Two-orbital bosons with pair exchange on the chain with third neighbours at filling 1

Each site of the infinite chain with third neighbours (short bonds join i to i + 1, and long bonds i to i + 3) holds any number of bosons a and b, with n = n_a + n_b. A site has 2 short bonds and 2 long bonds.
H = −Σ_short K_ij − 0.1 Σ_long K_ij + Σ u_i, with K_ij = a_i†a_j + b_i†b_j + h.c. and u = 10n(n − 1) − 2(a†² + b†²)(a² + b²).
Bound e, the lowest energy per site at mean density ⟨n⟩ = 1.

Bounds and percentage ranges are rounded outwards (lower ends down, upper ends up). Gaps and other percentages come from the printed numbers.

Anderson's bound writes H as a sum of overlapping cluster Hamiltonians h, each at least its lowest level. A chemical potential handles the density: replacing u by v = u − n shifts e by −1. Each h conserves N = Σ n, so small N can be diagonalized (levels at or near the minimum are rounded down, to certified floors). For the tail of large N, h is bounded by a sum of one-site floors, since ±K_ij ≤ n_i + n_j, and (a†² + b†²)(a² + b²) ≤ n² gives u ≥ −10n + 8n².
A short bond has h = −K₁₂ + (5/11)(v₁ + v₂). On |b, b⟩, |a, b⟩, |a, a⟩, |b², 0⟩, |ab, 0⟩, |a², 0⟩ (symmetrized) it is [−10/11, 0, 0, −2, 0, 0; 0, −10/11, 0, 0, −2, 0; 0, 0, −10/11, 0, 0, −2; −2, 0, 0, 70/11, 0, −20/11; 0, −2, 0, 0, 90/11, 0; 0, 0, −2, −20/11, 0, 70/11]. For N = 0…2 the lowest levels are 0, −1.455, −1.5639. For whole n the floor is (40/11)n² − 6n ≥ 5n − 82/11 on each end, so h ≥ 5N − 164/11, which is at least 0.0909 from N = 3 on.
A long bond has 0.1 times the h of a short bond.
So e ≥ 1 − 1.5639 − 0.1564 ≥ −0.721.

For the star of bonds around a site, let h be 0.77u − 4.38n at the centre, plus the mean of 0.21u − 0.67n − K over its 2 short neighbours, plus the mean of 0.02u − 0.1K over its 2 long neighbours. For N = 0…7 the lowest levels are 0, −4.501, −5.098, −5.41, −5.4153, −5.414, −5.298, −5.175, and none is below −4.866 from there to N = 14. For whole n the floor is 6.16n² − 13.18n ≥ 0.7n − 7.72 on the centre, 0.84n² − 1.885n ≥ 0.7n − 1.81 on each of 2 tips and 0.08n² − 0.15n ≥ 0.7n − 2.25 on each of 2 tips, so h ≥ 0.7N − 15.84, which is at least −5.34 from N = 15 on. The stars add up to H with u replaced by u − 5.05n, so e ≥ 5.05 − 5.4153 ≥ −0.366.

Trial states bound e from above. The best Gutzwiller product of one-site states that was found has n = 1. On-site energy 0 and hopping 0 give e ≤ 0.000. Products of clusters of 2 sites, holding 1/2 of the short bonds, give −0.162. A pair gas starts from n = 1 everywhere, each site in its lowest state, with energy 0. Exciting a bond to the normalized first-order correction to its two sites costs Δ = 240/17, with matrix element τ = 1.940 and 0.1940 on short and long bonds. Let ψ be the square root of a distribution that excites disjoint bonds with weight y² each, y = 0.13 and 0.013. As ψ ≥ 0 and no off-diagonal element of H is positive, other hops can be dropped, and a bond that is excited with probability w adds at most w(Δ − 2τ/y). The monomer–dimer recursion gives w ≥ 0.01607 and 0.0001582. With 1 and 1 bonds per site that adds at most −0.255, so e ≤ −0.255. Matrix-product states of bond dimension 2, 4, 8 and 12 give −0.140, −0.272, −0.286 and −0.287.

In the table, a cluster's bonds first have equal weights within a class, each with its share of its ends. Then each u, n and bond gets its own weight. The chemical potential is optimized for every entry. Sectors up to the listed N are certified one by one, on symmetric states, which hold the lowest level by Perron–Frobenius. An asterisk means that the tail's floor is reached, so a higher N could do better. Gaps from the reweighted bounds to −0.287 are relative to T = 0.581, the size of the hopping energy in the matrix-product state.
clusters | sites | N ≤ | states in the largest sector | e ≥ (equal) | e ≥ (reweighted) | gap | seconds
bonds | 2, 2 | 18 | 670 | −0.721 | −0.721 | 75% | 1
pairs of adjacent bonds of one class | 3, 3 | 6 | 246 | −0.465 | −0.425 | 24% | 0.4
4-rings | 4, 4 | 8 | 3235 | −0.472 | −0.373 | 15% | 1
4 consecutive sites | 4 | 8 | 3235 | −0.395 | −0.373 | 15% | 0.7
stars | 5 | 14 | 225302 | −0.406 | −0.364* | 13% | 440
5 consecutive sites | 5 | 11 | 84232 | −0.352 | −0.321 | 5.9% | 40

Once averaged over the lattice's symmetries, a state has the same ⟨n⟩, ⟨u⟩ and ⟨K⟩ throughout each class, and reweighting exploits that. The optimum of the equally weighted 5 consecutive sites has these uncertified averages:
part | averages | its best share of the class's u or K
α: 2 sites of degree 2 | ⟨n⟩ = 1.00, ⟨u⟩ = 0.28 | 0.05
β: 2 sites of degree 3 | ⟨n⟩ = 1.00, ⟨u⟩ = 0.41 | 0.61
γ: 1 site of degree 2 | ⟨n⟩ = 1.00, ⟨u⟩ = 0.34 | 0.34
2 short bonds α–β | ⟨K⟩ = 0.76 | 0.32
2 long bonds α–β | ⟨K⟩ = 0.25 | 1.00
2 short bonds β–γ | ⟨K⟩ = 0.61 | 0.68
After reweighting, ⟨u⟩ = 0.35 on sites, ⟨K⟩ = 0.63 on short bonds and ⟨K⟩ = 0.37 on long bonds. Leaving the weights of n, of u or of the bonds unoptimized gives −0.336, −0.348 or −0.336. With all weights free, also making equivalent sites agree on every P(n) up to n = 4 gives −0.320. At the reweighted optimum (−0.321) the 5-site cluster has N = 5, and P(n) ≈ 0.027, 0.946, 0.027, <0.001, … on a site of degree 3, against 0.022, 0.956, 0.022, <0.001, … in the matrix-product state. Thus −0.320 ≤ e ≤ −0.287, and the Gutzwiller bound is too high by 49% to 56% of T.

With the hopping scaled by s, using reweighted 4 consecutive sites:
s | e ≥ | Gutzwiller e ≤
1/4 | −0.023 | 0.000
1/2 | −0.091 | 0.000
3/4 | −0.207 | 0.000
5/4 | −0.589 | −0.020
3/2 | −0.854 | −0.157
2 | −1.509 | −0.660
As e is concave in s, the true hopping energy at s = 1 is at least (−0.854 + 0.287)/0.5 = −1.134 and at most (−0.287 + 0.091)/0.5 = −0.392.